Stability against breakup of charges (−1, −1, −2, +3) of masses (10, 10, 5, 1)

Four point charges move in continuous three-dimensional space, with H = Σ pᵢ²/2mᵢ + Σᵢ<ⱼ qᵢqⱼ/rᵢⱼ and ħ = 1. Particles 1 to 4 have charges −1, −1, −2, +3 and masses 10, 10, 5, 1. E is the bottom of the spectrum, at zero total momentum, with identical particles symmetric in space. Labels such as 14 name groups of particles. Is there a bound state, and by how much?

All bounds are rounded outwards (lower ones down, upper ones up), with T and the required −V rounded up. Percentages come from the printed numbers and, except the first trial function's, are rounded down.

By the HVZ theorem the continuum starts at the lowest breakup into two fragments. A trial energy proves binding only against lower bounds on those. A fragment with no attraction counts as 0, and a pair with attraction −g/r and ν = 1/mᵢ + 1/mⱼ has −g²/(2ν). Triples are bounded below by a verified local energy (Barta) or by their pairs. Upper bounds come from Gaussians or from their own breakups. Rounded outwards:
14, 24: g = 3, ν = 1.1, energy [−4.0910, −4.0909]
34: g = 6, ν = 1.2, energy −15
124: [−7.8842, −7.8714], at least 92% below its pair 14
134, 234: [−16.4896, −16.4499], at least 9.6% below its pair 34

The breakups, up to symmetry, are:
fragments | their charges | energy
134 + 2 | 0, −1 | [−16.4896, −16.4499]
12 + 34 | −2, +1 | −15
124 + 3 | +1, −2 | [−7.8842, −7.8714]
13 + 24 | −3, +2 | [−4.0910, −4.0909]
123 + 4 | −4, +3 | 0
The lowest is 134 + 2.

A first trial function is exp(−Σ aᵢⱼrᵢⱼ²), with a₁₄ = a₂₄ = 0.11, a₃₄ = 7.1 and the rest zero. Its kinetic energy is (3/2)Σaν ≈ (3/2)(2 × 0.11 × 1.1 + 7.1 × 1.2) ≈ 13.14. Each ⟨1/r⟩ is √(8/(πΩ)), where Ω is the pair's resistance in a network of conductances aᵢⱼ: Ω₁₂ = 18.18, Ω₁₃ = Ω₂₃ = 9.232, Ω₁₄ = Ω₂₄ = 9.091, Ω₃₄ = 0.1408. The potential energy is 0.3743 + 4 × 0.5252 − 6 × 0.5293 − 6 × 4.253 ≈ −26.22. The total, about −13.08, is 21% short of −16.4896.

Sums of such Gaussians, symmetrized and with every aᵢⱼ locally optimized as a random search adds terms, under a growing cap on their widths, give in ball arithmetic the upper bounds U. Margins are relative, and rounded down.
Gaussians | U | margin below −16.4896 | below −16.4499 (no proof) | seconds
1 | −13.83 | −16.2% | −16.0% | 0.02
3 | −16.01 | −2.91% | −2.68% | 0.07
8 | −16.45 | −0.241% | 6.07×10⁻⁴% | 0.2
20 | −16.5435 | 0.326% | 0.569% | 1
60 | −16.5610 | 0.433% | 0.675% | 2.8
200 | −16.5623 | 0.440% | 0.683% | 17

U first passes −16.4896 with 20 Gaussians. The system is bound, by at least 0.0727. A separate splitting of H into triples gives E ≥ −17.308, so the binding energy is at most 0.859.

In the last trial state (⟨1/r⟩ is rounded so as to raise the energy, and ⟨r⟩ is uncertified):
pairs | qᵢqⱼ | ⟨1/r⟩ | ⟨r⟩ | ⟨r⟩ of the pair alone
12 | +1 | 1.0203 | 1.22 | –
13, 23 | +2 | 1.6920 | 0.851 | –
14, 24 | −3 | 1.8499 | 0.856 | 0.550
34 | −6 | 4.9688 | 0.302 | 0.300
Its potential energy is thus V ≤ −33.123, and its kinetic energy is found to be T ≤ 2.1313/m₁ + 2.1313/m₂ + 13.741/m₃ + 13.389/m₄. For other masses the same state, best dilated, gives E ≤ −V²/(4T). That proves binding if it's below each breakup whose fragments don't have opposite charges, since a 1/r tail binds any that do. For a fragment of three or more, lighter particles keep the lower bound, and ones f times as heavy at worst multiply it by f. For example:
change | T | E ≤ | those breakups ≥ | verdict
m₁ × 0.8 | 16.617 | −16.506 | −16.490 (1 + 234) | bound
m₁ × 1.25 | 16.521 | −16.602 | −20.612 (134 + 2) | undecided
m₃ × 0.8 | 17.251 | −15.899 | −16.490 (1 + 234) | undecided
m₃ × 1.25 | 16.014 | −17.127 | −20.612 (1 + 234) | undecided
m₄ × 0.8 | 19.911 | −13.775 | −16.490 (1 + 234) | undecided
m₄ × 1.25 | 13.886 | −19.752 | −20.612 (1 + 234) | undecided
m₁ and m₂ × 0.8 | 16.671 | −16.452 | −16.490 (1 + 234) | undecided
m₁ and m₂ × 1.25 | 16.479 | −16.644 | −20.612 (1 + 234) | undecided
At the original masses it's enough that −V ≥ 33.054 > √(4 × 16.564 × 16.4896). The repulsions add up to at most 7.789 and can only raise thresholds, so they could all be 0.88% stronger.

Suppose that only one level of the trial state's symmetry lay below ρ = −16.4896, which isn't proved. With the state's variance of 4.37 and ρ − U ≥ 0.0727, Temple's inequality would give E ≥ −16.562369 − 4.37/0.0727 ≥ −76.7, no better than −17.308. A further calculation, which weights the residual by the inverse kinetic energy (Lehmann and Goerisch), would give −16.5829. Without the hypothesis, this shows only that some level lies between that value and ρ.